The spectral gap from a supersymmetric partner

(a) On the line let W = −e^(−x) − 3/2 + e^x and H₋ = −d²/dx² + W² − W′. Bound the gap Δ above its ground state.
(b) As in (a), with W = −(3/2)e^(−x) − 3/2 + e^x.
(c) As in (a), with W = −2e^(−x) − 3/2 + e^x.

Bounds are rounded outwards (lower ones down, upper ones up). Percentages come from the rounded numbers as printed.

(a) With Q = d/dx + W, H₋ = Q†Q annihilates the normalizable exp(−∫W). QQ† has the same spectrum without that zero, so Δ is the lowest level of H = QQ† = −d²/dx² + V, with V = W² + W′. Put y = e^(−x) > 0, so that y′ = −y and V = y² + 4y + 1/4 − 2/y + 1/y².

As H = H₋ + 2W′ and
  y(2W′ − 4) = 2y² − 4y + 2 = 2(y − 1)² ≥ 0
the Bakry–Émery bound is Δ ≥ 4.

For real w(x), integrating ‖ψ′ + wψ‖² by parts gives H = A†A + U, with A = d/dx + w and U = V + w′ − w². As A†A ≥ 0, Δ ≥ inf U, and a number lies under U if the difference can be written with no negative term.

With w = ky + b + a/y, U = (1 − k²)y² + (−2bk − k + 4)y − 2ak − b² + 1/4 + (−2ab + a − 2)/y + (1 − a²)/y², and inf U is largest near a = 1.00, b = −1.04 and k = −1.00. For w = −y − 1 + 1/y,
  w′ = y + 1/y and w² = y² + 2y − 1 − 2/y + 1/y²
  U = 3y + 5/4 + 1/y
  y(U − 47/10) = 3y² − 69y/20 + 1 = 3(y − 23/40)² + 13/1600 ≥ 0
so Δ ≥ 47/10 = 4.7.

No orthogonality is needed for an upper bound on the partner. Take ψ = φ = y³ e^(−4y), so that ψ′/φ = 4y − 3. Averaging over the normalized φ², ⟨yⁿ⁺¹⟩/⟨yⁿ⟩ = (n + 6)/8, so ⟨1/y²⟩ = 16/5, ⟨1/y⟩ = 8/5, ⟨y⟩ = 3/4 and ⟨y²⟩ = 21/32. Then
  kinetic = ⟨16y² − 24y + 9⟩ = 21/2 − 18 + 9 = 3/2
  potential = ⟨y² + 4y + 1/4 − 2/y + 1/y²⟩ = 21/32 + 3 + 1/4 − 16/5 + 16/5 = 125/32
and Δ ≤ 3/2 + 125/32 = 173/32 < 5.41.

So 4.70 ≤ Δ ≤ 5.41, a gap of 14% of Δ itself. Numerically (uncertified) Δ ≈ 5.082. On the same scale the lower bounds 4.00 and 4.70 miss it by 21% and 7.5%, and the upper by 6.5%.

(b) Put y = e^(−x) > 0, so that y′ = −y and V = 9y²/4 + 6y − 3/4 − 2/y + 1/y².

As H = H₋ + 2W′ and
  y(2W′ − 39/8) = 3y² − 39y/8 + 2 = 3(y − 13/16)² + 5/256 ≥ 0
the Bakry–Émery bound is Δ ≥ 39/8 > 4.87.

With w = ky + b + a/y, U = (9/4 − k²)y² + (−2bk − k + 6)y − 2ak − b² − 3/4 + (−2ab + a − 2)/y + (1 − a²)/y², and inf U is largest near a = 1.00, b = −1.09 and k = −1.50. For w = −3y/2 − 1 + 1/y,
  w′ = 3y/2 + 1/y and w² = 9y²/4 + 3y − 2 − 2/y + 1/y²
  U = 9y/2 + 5/4 + 1/y
  y(U − 109/20) = 9y²/2 − 21y/5 + 1 = (9/2)(y − 7/15)² + 1/50 ≥ 0
so Δ ≥ 109/20 = 5.45.

Take ψ = φ = y⁴ e^(−7y), so that ψ′/φ = 7y − 4. Averaging over the normalized φ², ⟨yⁿ⁺¹⟩/⟨yⁿ⟩ = (n + 8)/14, so ⟨1/y²⟩ = 14/3, ⟨1/y⟩ = 2, ⟨y⟩ = 4/7 and ⟨y²⟩ = 18/49. Then
  kinetic = ⟨49y² − 56y + 16⟩ = 18 − 32 + 16 = 2
  potential = ⟨9y²/4 + 6y − 3/4 − 2/y + 1/y²⟩ = 81/98 + 24/7 − 3/4 − 4 + 14/3 = 2453/588
and Δ ≤ 2 + 2453/588 = 3629/588 < 6.18.

So 5.45 ≤ Δ ≤ 6.18, a gap of 12% of Δ itself. Numerically (uncertified) Δ ≈ 5.915. On the same scale the lower bounds 4.87 and 5.45 miss it by 18% and 7.9%, and the upper by 4.5%.

(c) Put y = e^(−x) > 0, so that y′ = −y and V = 4y² + 8y − 7/4 − 2/y + 1/y².

As H = H₋ + 2W′ and
  y(2W′ − 28/5) = 4y² − 28y/5 + 2 = 4(y − 7/10)² + 1/25 ≥ 0
the Bakry–Émery bound is Δ ≥ 28/5 = 5.6.

With w = ky + b + a/y, U = (4 − k²)y² + (−2bk − k + 8)y − 2ak − b² − 7/4 + (−2ab + a − 2)/y + (1 − a²)/y², and inf U is largest near a = 1.00, b = −1.13 and k = −2.00. For w = −2y − 7/6 + 1/y,
  w′ = 2y + 1/y and w² = 4y² + 14y/3 − 95/36 − 7/(3y) + 1/y²
  U = 16y/3 + 8/9 + 4/(3y)
  y(U − 56/9) = 16y²/3 − 16y/3 + 4/3 = (16/3)(y − 1/2)² ≥ 0
so Δ ≥ 56/9 > 6.22.

Take ψ = φ = y⁴ e^(−8y), so that ψ′/φ = 8y − 4. Averaging over the normalized φ², ⟨yⁿ⁺¹⟩/⟨yⁿ⟩ = (n + 8)/16, so ⟨1/y²⟩ = 128/21, ⟨1/y⟩ = 16/7, ⟨y⟩ = 1/2 and ⟨y²⟩ = 9/32. Then
  kinetic = ⟨64y² − 64y + 16⟩ = 18 − 32 + 16 = 2
  potential = ⟨4y² + 8y − 7/4 − 2/y + 1/y²⟩ = 9/8 + 4 − 7/4 − 32/7 + 128/21 = 823/168
and Δ ≤ 2 + 823/168 = 1159/168 < 6.90.

So 6.22 ≤ Δ ≤ 6.90, a gap of 10% of Δ itself. Numerically (uncertified) Δ ≈ 6.628. On the same scale the lower bounds 5.60 and 6.22 miss it by 16% and 6.2%, and the upper by 4.1%.